The curvature of the energy in N for atoms coupled to cavities on a square pyramid

The bonds ⟨ij⟩ are 1–2, 1–4, 1–5, 2–3, 2–5, 3–4, 3–5, 4–5. N bosonic excitations hop by −Σ t(bᵢ†bⱼ + bⱼ†bᵢ). On sites 1, 2, 3 and 4 a two-level atom holds at most one, at energy δ, and elsewhere a cavity holds any number, at energy 0. With E(N) the lowest eigenvalue, is G = E(N + 1) + E(N − 1) − 2E(N) positive?
  (a) N = 3; t = 2; δ = −1
  (b) N = 3; t = 2 on 1–2, 1–4, 2–3, 3–4 and 1 elsewhere; δ = 2

Bounds are rounded outwards (lower ones down, upper ones up). Percentages come from the rounded numbers as printed.

(a) Take N = 2. Use the symmetric wavefunction ψ of the N positions, labelled by the sites' occupations. A hop from a site with n bosons then carries a factor n. No off-diagonal element is positive, so by Perron–Frobenius some ground state is nonnegative and has every symmetry. Up to the site permutations (1 2 3 4) and (1 3), the amplitudes (with their weights) are ψ₁ on 11000 (8), ψ₂ on 10100 (4), ψ₃ on 10001 (8), ψ₄ on 00002 (1). The weight w counts the configurations that share an amplitude, times N!/Π nᵢ!. H is symmetric for the squared norm Σ wψ², and ⟨H⟩ = Σ wψ(Hψ)/Σ wψ². On the amplitudes, H acts as
  (Hψ)₁ = −2ψ₁ − 4ψ₂ − 4ψ₃
  (Hψ)₂ = −8ψ₁ − 2ψ₂ − 4ψ₃
  (Hψ)₃ = −4ψ₁ − 2ψ₂ − 5ψ₃ − 2ψ₄
  (Hψ)₄ = −16ψ₃
For any positive ψ, the lowest level is a weighted average of the entry-by-entry ratios Hψ/ψ, as the overlap of ψ with that nonnegative ground state shows. So the least ratio is a lower bound (Barta), while ⟨H⟩ is an upper bound. ψ = (18, 23, 24, 31) gives Hψ = (−224, −286, −300, −384), with ratios of about −12.44, −12.43, −12.5, −12.39. The least gives E(2) ≥ −25/2 = −12.5, and ⟨H⟩ = (−32256 − 26312 − 57600 − 11904)/(2592 + 2116 + 4608 + 961) ≤ −12.4620.

Take N = 3. The amplitudes (with their weights) are ψ₁ on 11100 (24), ψ₂ on 11001 (24), ψ₃ on 10101 (12), ψ₄ on 10002 (12), ψ₅ on 00003 (1). Now
  (Hψ)₁ = −7ψ₁ − 4ψ₂ − 2ψ₃
  (Hψ)₂ = −4ψ₁ − 2ψ₂ − 4ψ₃ − 4ψ₄
  (Hψ)₃ = −4ψ₁ − 8ψ₂ − 2ψ₃ − 4ψ₄
  (Hψ)₄ = −8ψ₂ − 4ψ₃ − 5ψ₄ − 2ψ₅
  (Hψ)₅ = −24ψ₄
ψ = (10, 14, 17, 22, 33) gives Hψ = (−160, −224, −274, −356, −528), with ratios of about −16, −16, −16.12, −16.18, −16. The least gives E(3) ≥ −178/11 ≥ −16.1819, and ⟨H⟩ = (−38400 − 75264 − 55896 − 93984 − 17424)/(2400 + 4704 + 3468 + 5808 + 1089) ≤ −16.0838.

Take N = 4. The amplitudes (with their weights) are ψ₁ on 11110 (24), ψ₂ on 11101 (96), ψ₃ on 11002 (48), ψ₄ on 10102 (24), ψ₅ on 10003 (16), ψ₆ on 00004 (1). Now
  (Hψ)₁ = −4ψ₁ − 8ψ₂
  (Hψ)₂ = −2ψ₁ − 7ψ₂ − 4ψ₃ − 2ψ₄
  (Hψ)₃ = −8ψ₂ − 2ψ₃ − 4ψ₄ − 4ψ₅
  (Hψ)₄ = −8ψ₂ − 8ψ₃ − 2ψ₄ − 4ψ₅
  (Hψ)₅ = −12ψ₃ − 6ψ₄ − 5ψ₅ − 2ψ₆
  (Hψ)₆ = −32ψ₅
ψ = (4, 6, 10, 12, 18, 31) gives Hψ = (−64, −114, −188, −224, −344, −576), with ratios of about −16, −19, −18.8, −18.67, −19.11, −18.58. The least gives E(4) ≥ −172/9 ≥ −19.1112, and ⟨H⟩ = (−6144 − 65664 − 90240 − 64512 − 99072 − 17856)/(384 + 3456 + 4800 + 3456 + 5184 + 961) ≤ −18.8305.

Hence G ≥ −19.1112 − 12.5 − 2·(−16.0838) = 0.5564 and G ≤ −18.8305 − 12.462 − 2·(−16.1819) = 1.0713, a range of 60% of the uncertified numerical value 0.863. So G > 0, and at any chemical potential μ strictly between −3.5838 and −3.0274, E − μN is lower at N = 3 than at 2 or 4.

(b) Take N = 2. Up to the site permutations (1 2 3 4) and (1 3), the amplitudes (with their weights) are ψ₁ on 11000 (8), ψ₂ on 10100 (4), ψ₃ on 10001 (8), ψ₄ on 00002 (1). Now
  (Hψ)₁ = 4ψ₁ − 4ψ₂ − 2ψ₃
  (Hψ)₂ = −8ψ₁ + 4ψ₂ − 2ψ₃
  (Hψ)₃ = −2ψ₁ − ψ₂ − 2ψ₃ − ψ₄
  (Hψ)₄ = −8ψ₃
ψ = (10, 13, 20, 31) gives Hψ = (−52, −68, −104, −160), with ratios of about −5.2, −5.23, −5.2, −5.16. The least gives E(2) ≥ −68/13 ≥ −5.2308, and ⟨H⟩ = (−4160 − 3536 − 16640 − 4960)/(800 + 676 + 3200 + 961) ≤ −5.1970.

Take N = 3. The amplitudes (with their weights) are ψ₁ on 11100 (24), ψ₂ on 11001 (24), ψ₃ on 10101 (12), ψ₄ on 10002 (12), ψ₅ on 00003 (1). Now
  (Hψ)₁ = 2ψ₁ − 2ψ₂ − ψ₃
  (Hψ)₂ = −2ψ₁ + 4ψ₂ − 4ψ₃ − 2ψ₄
  (Hψ)₃ = −2ψ₁ − 8ψ₂ + 4ψ₃ − 2ψ₄
  (Hψ)₄ = −4ψ₂ − 2ψ₃ − 2ψ₄ − ψ₅
  (Hψ)₅ = −12ψ₄
ψ = (3, 7, 9, 16, 29) gives Hψ = (−17, −46, −58, −107, −192), with ratios of about −5.67, −6.57, −6.44, −6.69, −6.62. The least gives E(3) ≥ −107/16 = −6.6875, and ⟨H⟩ = (−1224 − 7728 − 6264 − 20544 − 5568)/(216 + 1176 + 972 + 3072 + 841) ≤ −6.5840.

Take N = 4. The amplitudes (with their weights) are ψ₁ on 11110 (24), ψ₂ on 11101 (96), ψ₃ on 11002 (48), ψ₄ on 10102 (24), ψ₅ on 10003 (16), ψ₆ on 00004 (1). Now
  (Hψ)₁ = 8ψ₁ − 4ψ₂
  (Hψ)₂ = −ψ₁ + 2ψ₂ − 2ψ₃ − ψ₄
  (Hψ)₃ = −4ψ₂ + 4ψ₃ − 4ψ₄ − 2ψ₅
  (Hψ)₄ = −4ψ₂ − 8ψ₃ + 4ψ₄ − 2ψ₅
  (Hψ)₅ = −6ψ₃ − 3ψ₄ − 2ψ₅ − ψ₆
  (Hψ)₆ = −16ψ₅
ψ = (1, 2, 4, 5, 10, 20) gives Hψ = (0, −10, −32, −40, −79, −160), with ratios 0, −5, −8, −8, −7.9, −8. The least gives E(4) ≥ −8, and ⟨H⟩ = (−1920 − 6144 − 4800 − 12640 − 3200)/(24 + 384 + 768 + 600 + 1600 + 400) = −897/118 ≤ −7.6016.

Hence G ≥ −8 − 5.2308 − 2·(−6.584) = −0.0628 and G ≤ −7.6016 − 5.197 − 2·(−6.6875) = 0.5764, a range of 253% of the numerical value 0.253. These bounds leave its sign open.